Hydrogen in a hard sphere with a square-planar field

In atomic units and without spin, H = ½p² − 1/r + 0.01(x⁴ − 6x²y² + y⁴) in the continuum ball r < 4, with ψ = 0 at its wall. Enclose E, the lowest level with L_z ≡ 0 mod 4, odd parity in y and odd parity in z. Levels are counted within that sector.

Bounds are rounded outwards (lower ones and floors down, upper ones up). Gaps come from the printed numbers.

Split off U = 0.01(x⁴ − 6x²y² + y⁴), which is at least −2.56 in the ball. The rest separates, and local energies bound its first levels:
level | orbital (m) | at least | with U = −2.56
1 | 6h (4) | 2.3869 | −0.1731
2 | 8k (4) | 3.9163 | 1.3563
3 | 7h (4) | 4.8380 | 2.2780
4 | 10m (4) | 5.7330 | 3.1730
5 | 10m (8) | 5.7330 | 3.1730
6 | 9k (4) | 7.0547 | 4.4947

Try f = r⁵(4 − r)Y(5, 4), where Y(ℓ, m) are normalized spherical harmonics with Condon–Shortley signs, taken real and going as sin mφ.
  (x⁴ − 6x²y² + y⁴)Y(5, 4) = r⁴[(8√29393/4199)Y(9, 8)], and ⟨r⁴⟩ = 116480/969.
With ⟨½p²⟩ = 105/32 and ⟨1/r⟩ = 5/16, E ≤ 3.28125 − 0.3125 ≤ 2.9688, and the variance is 6.977. Temple's bound E ≥ ⟨H⟩ − variance/(ρ − ⟨H⟩) needs a floor ρ under level 2 but above ⟨H⟩, and 1.3563 is too low.

To raise it, replace U by sU − 2.56(1 − s), so that every level rises with s. A floor ρ for one level then stays valid at larger s. There, each negative root of (H − ρ)v = μ(H − ρ)²v in a basis gives a floor ρ + 1/μ for one of the levels below (Lehmann). With 100 polynomials, and each s chosen beforehand from their Ritz values:
s | floor used | new floors, from level 1 | seconds, given the matrices
0.45 | 4.4947 for level 6 | 0.9732, 2.5013, 3.4193, 4.2929, 4.3565 | 0.004
0.75 | 4.2929 for level 4 | 1.7310, 3.2567, 4.1689 | 0.003
1 | 4.1689 for level 3 | 2.3585, 3.8812 | 0.003
With ρ = 3.8812 as the floor for level 2, the single function f gives about 2.96875 − 6.977/0.9125, so E ≥ −4.7. Four orthogonal functions, each normalized, do better:
function | row of H | row of H² | coefficient
r⁵(4 − r)Y(5, 4) | 2.96875, 1.58867, 0.42384, 0 | 15.7904, 31.5356, 5.1179, 2.7834 | 30
r⁵(4 − r)(r − 13/4)Y(5, 4) | 1.58867, 6.85176, 0.27983, 0.29614 | 31.5356, 108.1955, 6.6110, 9.8494 | −9
r⁹(4 − r)Y(9, 8) | 0.42384, 0.27983, 7.61875, 4.09855 | 5.1179, 6.6110, 105.6978, 196.7029 | −3
r⁹(4 − r)(r − 7/2)Y(9, 8) | 0, 0.29614, 4.09855, 15.42411 | 2.7834, 9.8494, 196.7029, 600.3267 | 1
That mixture has ⟨H⟩ ≈ 2361.87642/991 ≈ 2.38333, ⟨H²⟩ ≈ 5742.8478/991 ≈ 5.7950 and variance 0.115, so 2.306 ≤ E ≤ 2.384.

Lehmann's lower bound is Temple's for the best mixture. Here it and Ritz's upper bound use polynomials in r, x, y and z that vanish at the wall, and Δ ≈ 1.52 is the distance to level 2.
degree | functions | Lehmann from 3.8812 | Ritz | gap/Δ | seconds, given the matrices
6 | 1 | −4.7 | 3.0 | 5.1 | 0.002
7 | 2 | 2.26 | 2.41 | 0.099 | 0.003
8 | 4 | 2.323 | 2.388 | 0.043 | 0.003
9 | 6 | 2.327 | 2.388 | 0.040 | 0.003
10 | 10 | 2.341 | 2.371 | 0.020 | 0.003
12 | 20 | 2.3576 | 2.3589 | 8.6e-4 | 0.003
14 | 35 | 2.35842 | 2.35869 | 1.8e-4 | 0.004
16 | 56 | 2.3585759 | 2.3585830 | 4.7e-6 | 0.004
19 | 100 | 2.35858139 | 2.35858221 | 5.4e-7 | 0.007
The first floor, 1.3563, is below E itself.

The best function has ⟨x⁴ − 6x²y² + y⁴⟩ ≈ −5.76 (f has 0), and its largest weights are 0.9914 on Y(5, 4), 0.0084 on Y(9, 8), 1.4e-4 on Y(7, 4), 3.0e-5 on Y(13, 12) and 4.3e-6 on Y(9, 4) (uncertified).

Scaling the applied field:
factor | steps in s | level 2's floor before | after | lower | upper
0.1 | 1 | 3.6603 | 3.9159 | 2.386662 | 2.386664
0.3 | 1 | 3.1483 | 3.9131 | 2.384425 | 2.384426
0.7 | 2 | 2.1243 | 3.8113 | 2.373154 | 2.373156
1 | 3 | 1.3563 | 3.8812 | 2.358581 | 2.358583
1.3 | 4 | 0.5883 | 3.8565 | 2.338493 | 2.338497